Which operators carry a lower bound: 5 electrons in 4 orbitals of the radical F[B]Cl with its B–Cl bond stretched to 2.95 Å

The radical BClF (SMILES F[B]Cl), with its B–Cl bond stretched from 1.70 to 2.95 Å. It lies in the xy plane. We keep 5 electrons in 4 localized ROHF/6-31G orbitals of the doublet, and freeze the other 26. Filled in the mean field: 1 = pz(Cl), 2 = s(B). Half filled: 3 = p(Cl). Empty: 4 = pz(B).

Let a_p and b_p remove an up and a down electron from orbital p, and E_pq = a_p†a_q + b_p†b_q. Then H = Σ h_pq E_pq + ½ Σ (pq|rs) (E_pq E_rs − δ_qr E_ps) is defined by these rounded integrals, with h_pq = h_qp and (pq|rs) = (qp|rs) = (rs|pq). Any others are set to zero. That can drop small repulsion integrals, apart from their mean field, which we add to h. With that and the rounding, this H is only a model of the active space. Energies are in millihartree.
h11 = −1856, h22 = −1557, h33 = −1862, h44 = −1205, h14 = 15, h23 = −111
(11|11) = 529, (11|22) = 197, (11|33) = 464, (11|44) = 170, (22|22) = 490, (22|33) = 226, (22|44) = 439, (33|33) = 515, (33|44) = 192, (44|44) = 477
(13|13) = 29, (23|23) = 27, (24|24) = 81, (34|34) = 4
(11|14) = −15, (11|23) = 57, (22|14) = 7, (22|23) = −57, (33|14) = −11, (33|23) = 61, (44|14) = 8, (44|23) = −55
(12|13) = 6, (12|24) = 3, (13|24) = 2, (14|23) = −3, (24|34) = −18

E₀ is the lowest energy of this finite-basis H for N↑ = 3 up and N↓ = 2 down electrons. Write u_p = a_p†a_p and d_p = b_p†b_p for the occupations. ⟨H⟩ is linear in the moments, the expectation values of normal-ordered products, which make up the reduced density matrices (RDMs). As H is real, we can take the state to be real, so that a product and its adjoint have the same moment. Minimizing ⟨H⟩ over all values of the moments that meet a chosen set of necessary conditions is a semidefinite program, and gives a lower bound (the variational 2-RDM method, or bootstrap).

The N-representability conditions that we impose are:
- Sum rules: ⟨(N↑ − 3)X⟩ = ⟨(N↓ − 2)X⟩ = 0, where X is 1, a_p†a_q or b_p†b_q.
- Box bounds: a product of occupations has a moment between 0 and 1, and any other moment is within ±0.5.
- ⟨A†A⟩ ≥ 0 for each single operator A that is a product of one or two creators or annihilators.
- The square O†O has ⟨O†O⟩ ≥ 0 for every real combination O of the operators in a chosen basis, so that their moment matrix ⟨A†B⟩ is positive semidefinite. It has a block for each way of changing N↑ and N↓: a†a (with b†b and 1), a†b, b†a, aa, ba, bb, a†a†, a†b†, b†b†, a, b, a† and b†. Complete blocks give the P (pair), Q (hole pair) and G (particle–hole) conditions.

This H is small enough to diagonalize, so we do that first. To make a trial state, we take the main kets of the exact lowest state, and optimize and round their amplitudes. This trial state, which we don't normalize, gives an upper bound. In its kets, pq creates the singlet pair a_p†b_q† + a_q†b_p†, pp creates a_p†b_p†, and a lone p creates a_p†.
ψ = 100|11 22 3⟩ − 15|11 44 3⟩ − 4|11 44 2⟩ − 2|14 33 2⟩
Its energy is U ≈ −5570.382, and its correlation energy, counted from its first ket, is 13.4. The orbitals hold 2.00, 1.95, 1.00 and 0.05 electrons. By the gap we mean U minus the lower bound, and by a gain or loss a rise or fall of the lower bound. We also use E₀ to judge our progress and decide when to stop.

We start with all 137 operators in the basis. The bound is then −5570.458, and the gap is 0.076. Adding the T1 and T2 conditions as well, ⟨O†O + OO†⟩ ≥ 0 for every cubic O, would leave 0.068. The question is which of our operators the bound needs, if we let the gap grow to a limit of about 1.4. Choices are made before rounding, and ties or very near ties are broken arbitrarily. Gains, losses and computed bounds follow from the rounded gaps, so a very small gain or loss shows as zero. Moments, matrix entries, weights and other diagnostics are each rounded from unrounded values, so they can disagree in the last digits, or show as zero when small. Numbers are computed in floating point unless they are called proved. Proved bounds are rounded outwards, and the windows between them come from the printed numbers, as do percentages. By the minimizer we mean the optimal moments, taken near their analytic centre if they aren't unique.

Leaving aside the smallest blocks:
block | operators | gap without it | gap with no other block
a†a | 33 | 1.837 | 4.45
a†b | 16 | 0.105 | 245.9
b†a | 16 | 0.076 | 814
aa | 6 | 0.076 | 1074
ba | 16 | 0.076 | 564
bb | 6 | 0.076 | 1052
a†a† | 6 | 0.076 | 1052
a†b† | 16 | 0.091 | 237.0
b†b† | 6 | 0.076 | 1052

The dual solution is a certificate: it writes ⟨H⟩ as the bound plus nonnegative terms, such as weighted squares. A term's slack is its value in ψ, so the slacks add up to the gap and show where the bound, or ψ, falls short. In a tight certificate, an operator's square can therefore have a large weight only if the operator nearly annihilates ψ. A certificate's split into squares isn't unique, so squares that we quote in different places can come from different splits.

These are some of the certificate's main squares:
weight | operator | slack
227 | u2 + d4 + 0.98 u4 − 2.56 + … | 0.048
200 | b2†b4 − 0.43 a3†a1 + 0.42 a2†a4 − 0.2 a1†a2 + … | 0.014
155 | a2†a4 + 0.51 a1†a2 − 0.2 a3†a4 + 0.16 b4†b2 + … | 0.004
83 | a2†b4 − 0.26 a1†b2 − 0.16 a4†b2 − 0.15 a1†b3 + … | 0.001
35 | a2†b2† + 0.15 a4†b4† − 0.14 a4†b1† + 0.08 a3†b2† + … | 0.001
Since b2†b4 puts an electron into the nearly full s(B), it nearly annihilates ψ, and its square averages to only 0.024 there.
To see why a2†a4 and b4†b2 go together, note that a2†a4|11 44 3⟩ = b4†b2|11 22 3⟩. These kets have amplitudes −15 and 100 in ψ, so they cancel in a2†a4 + 0.15 b4†b2. Its square averages to 0 in ψ, against 0.022 for a2†a4 alone.
Note that a2†b4|11 44 3⟩ = −a4†b2|11 22 3⟩. These kets have amplitudes −15 and 100 in ψ, so they cancel in a2†b4 − 0.15 a4†b2. Its square averages to 0 in ψ, against 0.022 for a2†b4 alone.

We first remove the whole of blocks b†a, aa, ba, bb, a†a†, b†b†, a, b, a† and b†, which leaves a gap of 0.085. We then try removing each operator in turn, and drop u1, a1†a3, a4†a1, d1, d3, a3†b1, a4†b1, a1†b2†, a2†b4†, a4†b2† and a4†b3†, which add little. That leaves a gap of 0.091. From here we remove one operator at a time. Removing an operator is like adding an infinite ε to its diagonal entry in the moment matrix. As ε grows, the bound falls at the rate Z, the operator's diagonal entry in the certificate's Gram matrix. But Z shrinks as other operators take over, at first over the range r = −Z/(dZ/dε). So Zr is a rough guide to the loss. It is usually too low, and far too low if the others can't take over fully. One extra solve gives Z and r for every operator, from the interior-point solver's Hessian on the central path at a barrier weight of gap/200. The first time, we try every removal by solving again. After that we try the four with the least Zr, five at random, and those that lost least when last tried. We take the one that loses least, and the tables show it with a random sample of the others that we tried.

Next we remove these, with the gap after each: u3 → 0.092; a2†b2† → 0.093; a4†b4† → 0.094; a1†b4† → 0.096; a4†b1† → 0.098; a3†b2† → 0.101.

With 48 operators left, the gap is 0.101. We try 11 removals, and show 5.
operator | Z | r | Zr | loss
a3†a1 | 44 | 0.00045 | 0.020 | 6.00
a4†a3 | 0.36 | 0.52 | 0.19 | 0.272
b4†b1 | 0.0011 | 1.3 | 0.001 | 0.011
b4†b3 | 0.24 | 0.0048 | 0.001 | 0.003
a1†b3† | 44 | 0.00013 | 0.006 | 0.009
We remove b4†b3, which moves an electron from p(Cl) to pz(B).
The new minimizer has ⟨d1b2†b3⟩ = −0.014 (0.000 in ψ; coefficient 102 in ⟨H⟩, counting every term with this moment) and ⟨b1†b3†b4b2⟩ = 0.0014 (0.0000 in ψ; coefficient 6 in ⟨H⟩). For A = b1†b2, B = b4†b3 and C = b1†b3,
⟨A†A⟩ = ⟨d2⟩ − ⟨d1d2⟩ = 0.00086
⟨A†B⟩ = ⟨b1†b3†b4b2⟩ = 0.00139, ⟨B†B⟩ = ⟨d3⟩ − ⟨d3d4⟩ = 0.0015
⟨A†C⟩ = ⟨b2†b3⟩ − ⟨d1b2†b3⟩ = 0.0010, ⟨B†C⟩ = −⟨d3b1†b4⟩ = −0.0002, ⟨C†C⟩ = ⟨d3⟩ − ⟨d1d3⟩ = 0.004
So O = A − 0.7B − 0.2C has ⟨O†O⟩ = −0.00065, against 0.00021 in ψ.

With 47 operators left, the gap is 0.104. We try 11 removals, and show 7.
operator | Z | r | Zr | loss
a1†a4 | 18 | 0.00020 | 0.004 | 0.142
a4†a3 | 0.36 | 0.52 | 0.19 | 0.270
b1†b3 | 0.12 | 0.012 | 0.001 | 0.215
b3†b2 | 0.077 | 2.6 | 0.20 | 0.425
a4†b3 | 5.4 | 0.0012 | 0.006 | 6.58
a1†b3† | 44 | 0.00013 | 0.006 | 0.009
a2†b1† | 3.0 | 0.0016 | 0.005 | 0.006
We remove a2†b1†, which puts a pair into pz(Cl) and s(B).
The new minimizer has ⟨u3b1†b4⟩ = 0.004 (0.000 in ψ; coefficient −22 in ⟨H⟩) and ⟨u3d1⟩ = 0.994 (0.998 in ψ). For A = a3†b1†, B = a3†b4† and C = a2†b1†,
⟨A†A⟩ = 1 − ⟨u3⟩ − ⟨d1⟩ + ⟨u3d1⟩ = 0.00043
⟨A†B⟩ = −⟨b1†b4⟩ + ⟨u3b1†b4⟩ = 0.00019, ⟨B†B⟩ = 1 − ⟨u3⟩ − ⟨d4⟩ + ⟨u3d4⟩ = 0.00010
⟨A†C⟩ = −⟨a2†a3⟩ + ⟨d1a2†a3⟩ = −0.00127, ⟨B†C⟩ = ⟨a2†b1†b4a3⟩ = 0.00004, ⟨C†C⟩ = 1 − ⟨u2⟩ − ⟨d1⟩ + ⟨u2d1⟩ = 0.0040
So O = A − 0.9B + 0.3C has ⟨O†O⟩ = −0.00025, against 0 in ψ.

With 46 operators left, the gap is 0.110. We try 14 removals, and show 5.
operator | Z | r | Zr | loss
a4†a2 | 4.5 | 0.15 | 0.68 | 1.027
b1†b3 | 0.12 | 0.013 | 0.002 | 0.213
b4†b1 | 0.0013 | 1.1 | 0.001 | 0.016
a3†b4 | 182 | 0.00037 | 0.067 | 0.908
a1†b3† | 38 | 0.000092 | 0.003 | 0.005
We remove a1†b3†, which puts a pair into pz(Cl) and p(Cl).
The new minimizer has ⟨d3⟩ = 0.007 (0.001 in ψ). For A = a1†b3† and B = a3†b1†,
⟨A†A⟩ = 1 − ⟨u1⟩ − ⟨d3⟩ + ⟨u1d3⟩ = 0.00003
⟨A†B⟩ = ⟨a1†b3†b1a3⟩ = −0.00046, ⟨B†B⟩ = 1 − ⟨u3⟩ − ⟨d1⟩ + ⟨u3d1⟩ = 0.0008
So O = A + 0.5B has ⟨O†O⟩ = −0.00023, against 0 in ψ.

With 45 operators left, the gap is 0.115. We try 8 removals.
operator | Z | r | Zr | loss
u2 | 221 | 0.00070 | 0.15 | 9.11
a3†a4 | 11 | 0.00025 | 0.003 | 0.164
b1†b3 | 0.14 | 0.010 | 0.001 | 0.210
d2 | 205 | 0.039 | 8.0 | 39.2
b2†b3 | 18 | 0.038 | 0.68 | 1.699
b4†b1 | 0.0013 | 1.0 | 0.001 | 0.015
a2†b1 | 0.27 | 0.012 | 0.003 | 0.012
a3†b4† | 15 | 0.00062 | 0.009 | 0.010
We remove a3†b4†, which puts a pair into p(Cl) and pz(B).
The new minimizer has ⟨u3b1†b4⟩ = 0.006 (0.000 in ψ; coefficient −22 in ⟨H⟩) and ⟨u3d1⟩ = 0.992 (0.998 in ψ). For A = a3†b4† and B = a3†b1†,
⟨A†A⟩ = 1 − ⟨u3⟩ − ⟨d4⟩ + ⟨u3d4⟩ = 0.0002
⟨A†B⟩ = −⟨b1†b4⟩ + ⟨u3b1†b4⟩ = 0.0014, ⟨B†B⟩ = 1 − ⟨u3⟩ − ⟨d1⟩ + ⟨u3d1⟩ = 0.0009
So O = A − 0.8B has ⟨O†O⟩ = −0.0015, against 0 in ψ.

Next we remove a3†b1†, which leaves a gap of 0.125.

With 43 operators left, the gap is 0.125. We try 9 removals, and show 7.
operator | Z | r | Zr | loss
a2†a1 | 3.2 | 0.0059 | 0.019 | 0.031
u2 | 251 | 0.00090 | 0.23 | 9.82
a3†a4 | 18 | 0.00033 | 0.006 | 0.168
b2†b1 | 0.061 | 0.036 | 0.002 | 0.161
b4†b1 | 0.0010 | 0.90 | 0.001 | 0.007
a2†b1 | 0.30 | 0.013 | 0.004 | 0.031
a4†b4 | 20 | 0.00065 | 0.013 | 0.031
We remove b4†b1, which moves an electron from pz(Cl) to pz(B).

With 42 operators left, the gap is 0.132. We try 11 removals, and show 9.
operator | Z | r | Zr | loss
a2†a1 | 3.1 | 0.0059 | 0.018 | 0.030
a3†a2 | 10 | 0.0016 | 0.016 | 3.47
u4 | 180 | 0.0014 | 0.25 | 37.6
b1†b3 | 0.17 | 0.0090 | 0.002 | 0.205
b2†b1 | 0.065 | 0.038 | 0.002 | 0.158
b3†b4 | 3.1 | 0.043 | 0.13 | 0.194
a1†b2 | 151 | 0.00051 | 0.077 | 0.396
a1†b4 | 105 | 0.000031 | 0.003 | 4.01
a4†b4 | 23 | 0.00068 | 0.016 | 0.033
We remove a2†a1, which moves an electron from pz(Cl) to s(B).
The new minimizer has ⟨a1†b1†b2a3⟩ = −0.004 (0.000 in ψ; coefficient 12 in ⟨H⟩). For A = a3†a1, B = b1†b2 and C = a2†a1,
⟨A†A⟩ = ⟨u1⟩ − ⟨u1u3⟩ = 0.0020
⟨A†B⟩ = ⟨a1†b1†b2a3⟩ = −0.0038, ⟨B†B⟩ = ⟨d2⟩ − ⟨d1d2⟩ = 0.008
⟨A†C⟩ = −⟨u1a2†a3⟩ = −0.0068, ⟨B†C⟩ = ⟨a1†b1†b2a2⟩ = 0.0002, ⟨C†C⟩ = ⟨u1⟩ − ⟨u1u2⟩ = 0.024
So O = A + 0.4B + 0.3C has ⟨O†O⟩ = −0.0016, against 0.00002 in ψ.

With 41 operators left, the gap is 0.162. We try 11 removals, and show 7.
operator | Z | r | Zr | loss
a1†a2 | 43 | 0.0010 | 0.043 | 0.042
a3†a4 | 12 | 0.00024 | 0.003 | 0.175
b1†b3 | 0.17 | 0.014 | 0.002 | 0.213
b2†b1 | 0.070 | 0.039 | 0.003 | 0.151
b2†b3 | 18 | 0.033 | 0.59 | 1.702
a1†b4 | 107 | 0.000032 | 0.003 | 4.01
a4†b4 | 23 | 0.00063 | 0.014 | 0.022
We remove a4†b4, which flips the spin in pz(B).
The new minimizer has ⟨u3d3⟩ = 0.010 (0.001 in ψ) and ⟨a3†b4†b3a4⟩ = −0.0015 (0.0000 in ψ; coefficient 8 in ⟨H⟩). For A = a4†b4 and B = a3†b3,
⟨A†A⟩ = ⟨d4⟩ − ⟨u4d4⟩ = 0.0005
⟨A†B⟩ = −⟨a3†b4†b3a4⟩ = 0.0015, ⟨B†B⟩ = ⟨d3⟩ − ⟨u3d3⟩ = 0.0012
So O = A − 0.8B has ⟨O†O⟩ = −0.0011, against 0.00039 in ψ.

With 40 operators left, the gap is 0.184. We try 14 removals, and show 7.
operator | Z | r | Zr | loss
1 | 918 | 0.0013 | 1.2 | 96.4
a2†a4 | 179 | 0.0028 | 0.50 | 97.5
b1†b2 | 3.0 | 0.029 | 0.087 | 6.08
b1†b3 | 0.16 | 0.012 | 0.002 | 0.224
a2†b1 | 0.48 | 0.023 | 0.011 | 0.044
a2†b2 | 20 | 0.00046 | 0.009 | 0.077
a4†b2 | 3.5 | 0.060 | 0.21 | 2.87
We remove a2†b1, which moves an electron from pz(Cl) to s(B) and flips its spin.
The new minimizer has ⟨a2†b4†b1a3⟩ = −0.010 (0.000 in ψ; coefficient −6 in ⟨H⟩) and ⟨d1⟩ = 0.985 (1.000 in ψ). For A = a3†b4 and B = a2†b1,
⟨A†A⟩ = ⟨d4⟩ − ⟨u3d4⟩ = 0.0021
⟨A†B⟩ = −⟨a2†b4†b1a3⟩ = 0.0097, ⟨B†B⟩ = ⟨d1⟩ − ⟨u2d1⟩ = 0.011
So O = A − 0.7B has ⟨O†O⟩ = −0.0061, against 0.012 in ψ.

With 39 operators left, the gap is 0.228. We try 14 removals, and show 5.
operator | Z | r | Zr | loss
a1†a2 | 36 | 0.0011 | 0.040 | 0.056
b1†b3 | 0.13 | 0.016 | 0.002 | 1.453
d2 | 206 | 0.090 | 19 | 52.8
a1†b1 | 29 | 0.0022 | 0.064 | 10.88
a1†b4 | 80 | 0.000048 | 0.004 | 4.01
We remove a1†a2, which moves an electron from s(B) to pz(Cl).
The new minimizer has ⟨a1†b3†b1a2⟩ = 0.0023 (0.0000 in ψ; coefficient 12 in ⟨H⟩). For A = a1†a2, B = a3†a4, C = b1†b3 and D = b3†b4,
⟨A†A⟩ = ⟨u2⟩ − ⟨u1u2⟩ = 0.00054
⟨A†B⟩ = ⟨a1†a4†a3a2⟩ = 0.00030, ⟨B†B⟩ = ⟨u4⟩ − ⟨u3u4⟩ = 0.0023
⟨A†C⟩ = ⟨a1†b3†b1a2⟩ = 0.0023, ⟨B†C⟩ = ⟨a3†b3†b1a4⟩ = −0.0010, ⟨C†C⟩ = ⟨d3⟩ − ⟨d1d3⟩ = 0.016
⟨A†D⟩ = ⟨a1†b4†b3a2⟩ = 0.0035, ⟨B†D⟩ = ⟨a3†b4†b3a4⟩ = −0.0015, ⟨C†D⟩ = 0, ⟨D†D⟩ = ⟨d4⟩ − ⟨d3d4⟩ = 0.020
So O = A − 0.3B − 0.2C − 0.2D has ⟨O†O⟩ = −0.00061, against 0.00022 in ψ.

With 38 operators left, the gap is 0.284. We try 20 removals, and show 8.
operator | Z | r | Zr | loss
1 | 939 | 0.0017 | 1.6 | 109.5
a3†a2 | 9.3 | 0.00090 | 0.008 | 3.75
a3†a4 | 35 | 0.0012 | 0.042 | 20.13
a4†a3 | 0.46 | 0.68 | 0.31 | 0.422
b2†b1 | 0.12 | 0.029 | 0.003 | 0.170
a2†b2 | 27 | 0.00090 | 0.024 | 3.10
a2†b3 | 6.4 | 0.014 | 0.090 | 6.17
a3†b2 | 93 | 0.00091 | 0.085 | 0.896
We remove b2†b1, which moves an electron from pz(Cl) to s(B).
The new minimizer has ⟨a3†b1†b2a4⟩ = −0.12 (0.00 in ψ; coefficient 0 in ⟨H⟩), ⟨u4⟩ = 0.03, ⟨d1⟩ = 0.97, ⟨u3u4⟩ = 0.02 and ⟨d1d2⟩ = 0.95. For O = a3†a4 + 0.9 b2†b1,
⟨O†O⟩ = [⟨u4⟩ − ⟨u3u4⟩] + 0.81[⟨d1⟩ − ⟨d1d2⟩] + 1.8⟨a3†b1†b2a4⟩ = 0.01 + 0.02 − 0.22 = −0.19, against 0.021 in ψ.

With 37 operators left, the gap is 0.454. We try 14 removals, and show 9.
operator | Z | r | Zr | loss
a1†a4 | 36 | 0.00067 | 0.024 | 26.39
a2†a4 | 154 | 0.0039 | 0.60 | 101.4
a3†a2 | 10 | 0.00077 | 0.008 | 3.68
a4†a3 | 0.39 | 0.59 | 0.23 | 0.313
b1†b3 | 0.13 | 0.062 | 0.008 | 1.407
b3†b1 | 0.11 | 6.3 | 0.69 | 0.957
b4†b2 | 4.1 | 0.15 | 0.62 | 1.763
a1†b4 | 90 | 0.00013 | 0.012 | 7.15
a1†b1† | 47 | 0.00015 | 0.007 | 7.55
We remove a4†a3, which moves an electron from p(Cl) to pz(B).
The new minimizer has ⟨b1†b2†b4b3⟩ = −0.045 (−0.020 in ψ; coefficient 10 in ⟨H⟩) and ⟨a3†b2†b4a4⟩ = 0.057 (0.039 in ψ; coefficient −36 in ⟨H⟩). For A = b2†b4, B = a4†a2, C = a4†a3 and D = b3†b1,
⟨A†A⟩ = ⟨d4⟩ − ⟨d2d4⟩ = 0.0275
⟨A†B⟩ = ⟨a2†b2†b4a4⟩ = −0.1526, ⟨B†B⟩ = ⟨u2⟩ − ⟨u2u4⟩ = 0.971
⟨A†C⟩ = ⟨a3†b2†b4a4⟩ = 0.057, ⟨B†C⟩ = ⟨a2†a3⟩ − ⟨u4a2†a3⟩ = 0.000, ⟨C†C⟩ = ⟨u3⟩ − ⟨u3u4⟩ = 0.97
⟨A†D⟩ = ⟨b1†b2†b4b3⟩ = −0.045, ⟨B†D⟩ = ⟨a2†b3†b1a4⟩ = 0.008, ⟨C†D⟩ = ⟨a3†b3†b1a4⟩ = 0.00, ⟨D†D⟩ = ⟨d1⟩ − ⟨d1d3⟩ = 0.97
So O = A + 0.16B − 0.06C + 0.05D has ⟨O†O⟩ = −0.0018, against 0.0015 in ψ.

Every removal that we try now would take the gap past our limit, so we stop. A check of all the removals shows that the cheapest, of b3†b2, would raise it to 1.475. We end with these 36 operators, for which the bound is −5571.149 and the gap is 0.767:
Block a†a: all but u1, a1†a2, a1†a3, a2†a1, u3, a4†a1, a4†a3, d1, b2†b1, d3, b4†b1 and b4†b3
Block a†b: all but a2†b1, a3†b1, a4†b1 and a4†b4
Block a†b†: a1†b1†, a2†b3†, a3†b3†

Losses don't add. Two operators that can stand in for each other lose more together than the sum, and two that need each other lose less. We try a random 40 of the 498 pairs that share an orbital or a block. These are the three that lose most relative to the sum, the two that lose least, and three more at random:
A | B | without A | without B | without both
a2†a3 | a3†a2 | 6.84 | 3.49 | 49.0
a3†a4 | d2 | 21.97 | 59.0 | 74.7
b1†b3 | a2†b3 | 1.274 | 6.20 | 7.43
d2 | a1†b2 | 59.0 | 3.52 | 95.2
b3†b1 | a1†b1† | 0.807 | 7.73 | 8.59
b3†b4 | b4†b2 | 22.01 | 2.049 | 23.35
b4†b2 | a2†b4 | 2.049 | 9.25 | 28.33
a3†b2 | a4†b2 | 6.95 | 4.01 | 11.49

For a proof in whole numbers, we take the conditions that we chose, and leave out operators or split blocks wherever that loses little. We then search for whole numbers near their sum-of-squares certificate for 40⟨H⟩, by lattice reduction and simulated annealing. Each Gram matrix Z below is given by its lower triangle. It is positive semidefinite, since in Gaussian elimination no pivot is negative, and a zero pivot has only zeros beside it, and so Σ Z_AB ⟨A†B⟩ ≥ 0.

1: 39522
d4: −21512 11951
u2: −21459 11621 11809
u4: −19166 10273 10432 9426
d2: −18063 9891 9650 8734 8413
a2†a3: 7333 −4083 −4050 −3492 −3283 1479
a1†a4: −1320 920 440 519 880 −120 1132
b2†b3: 5407 −3027 −2837 −2582 −2570 993 −375 832
a3†a2: 1824 −1003 −933 −940 −891 290 −156 291 306
b1†b4: −1320 544 720 760 600 −120 0 −120 −120 251
b3†b2: 351 −192 −178 −171 −173 55 −52 55 23 −17 5
Pivots: 39522, 242, 143, 26, 0, 25, 435, 16, 39, 11, 0.07

a2†a4: 6367
b2†b4: 3151 5058
a3†a4: −912 −720 2277
a3†a1: 44 476 160 329
b1†b2: 120 734 0 240 231
b3†b4: −720 301 160 81 113 217
b4†b2: 1080 569 −281 0 23 −121 191
a4†a2: 492 813 −112 80 120 52 89 131
b1†b3: 52 184 0 −35 0 28 10 29 27
b3†b1: 51 173 0 20 29 23 9 28 7 7
Pivots: 6367, 3499, 2126, 251, 12, 6.0, 0.15, 0.13, 3.3, 0.10

a1†b4: 8436
a3†b2: 396 3097
a3†b3: 81 −2020 2686
a1†b1: 160 −240 −1140 1477
a2†b2: −120 386 −64 0 1157
a2†b3: 0 −734 747 −240 −315 298
Pivots: 8436, 3078, 1355, 198, 831, 8.3

a2†b4: 8489
a1†b2: −120 6026
a3†b4: −606 −80 5787
a1†b3: 0 −1860 0 2941
a4†b2: −1347 0 439 68 236
a4†b3: 772 −255 −160 −160 −133 194
Pivots: 8489, 6024, 5742, 2367, 0.05, 41

a3†b3†: 3554
a1†b1†: 1195 2308
a2†b3†: 907 240 286
Pivots: 3554, 1906, 52

Single squares, with |O|² = O†O: 3075|a4†b4|²
Sum rules: (N↑ − 3)(−29070 + 7932 u1 − 560 a1†a4 − 52 u2 + 4080 a2†a3 + 9797 u3 + 6702 d1 − 880 b1†b4 + 279 d2 + 840 b2†b3 + 7874 d3 + 1609 d4) + (N↓ − 2)(−44936 + 13627 u1 − 1200 a1†a4 + 1178 u2 + 4560 a2†a3 + 11858 u3 + 8374 d1 − 834 b1†b4 − 263 d2 + 4080 b2†b3 + 9060 d3 − 1323 d4)
Subtract the averages of all these from 40⟨H⟩. For example, these coefficients of 40⟨H⟩ split as follows:
⟨a2†a3⟩: −8880 = 10214 (a†a) − 1814 (a†b†) − 17280 (sum rules)
⟨u1a2†a3⟩: 4080 = 4080 (sum rules)
⟨u4a2†a3⟩: −2960 = −7040 (a†a) + 4080 (sum rules)
⟨d1a2†a3⟩: 4560 = 4560 (sum rules)
⟨d4a2†a3⟩: −4400 = −10172 (a†a) + 1212 (a†b) + 4560 (sum rules)
⟨a2†b2†b4a4⟩: 6480 = 3786 (a†a) + 2694 (a†b)
⟨a3†b2†b4a4⟩: −1440 = −562 (a†a) − 878 (a†b)
The remainder is −222752 − 73⟨u1⟩ − 25⟨u3⟩ + 6⟨u2u4⟩ + 20⟨u2d4⟩ + 98⟨u4d1⟩ + 49⟨u4d2⟩ + 1373⟨d2d4⟩, which by the box bounds is at least −222850.
So E₀ ≥ −222850/40. The computed bound was −5571.149, so this shorter proof gives up 0.101.

With the trial state, we have proved −5571.250 ≤ E₀ ≤ −5570.382, a window of 0.868, or 6.5% of ψ's correlation energy. Our earlier diagonalization gave E₀ ≈ −5570.450, so the lower bound is off by 0.800 and the upper by 0.068.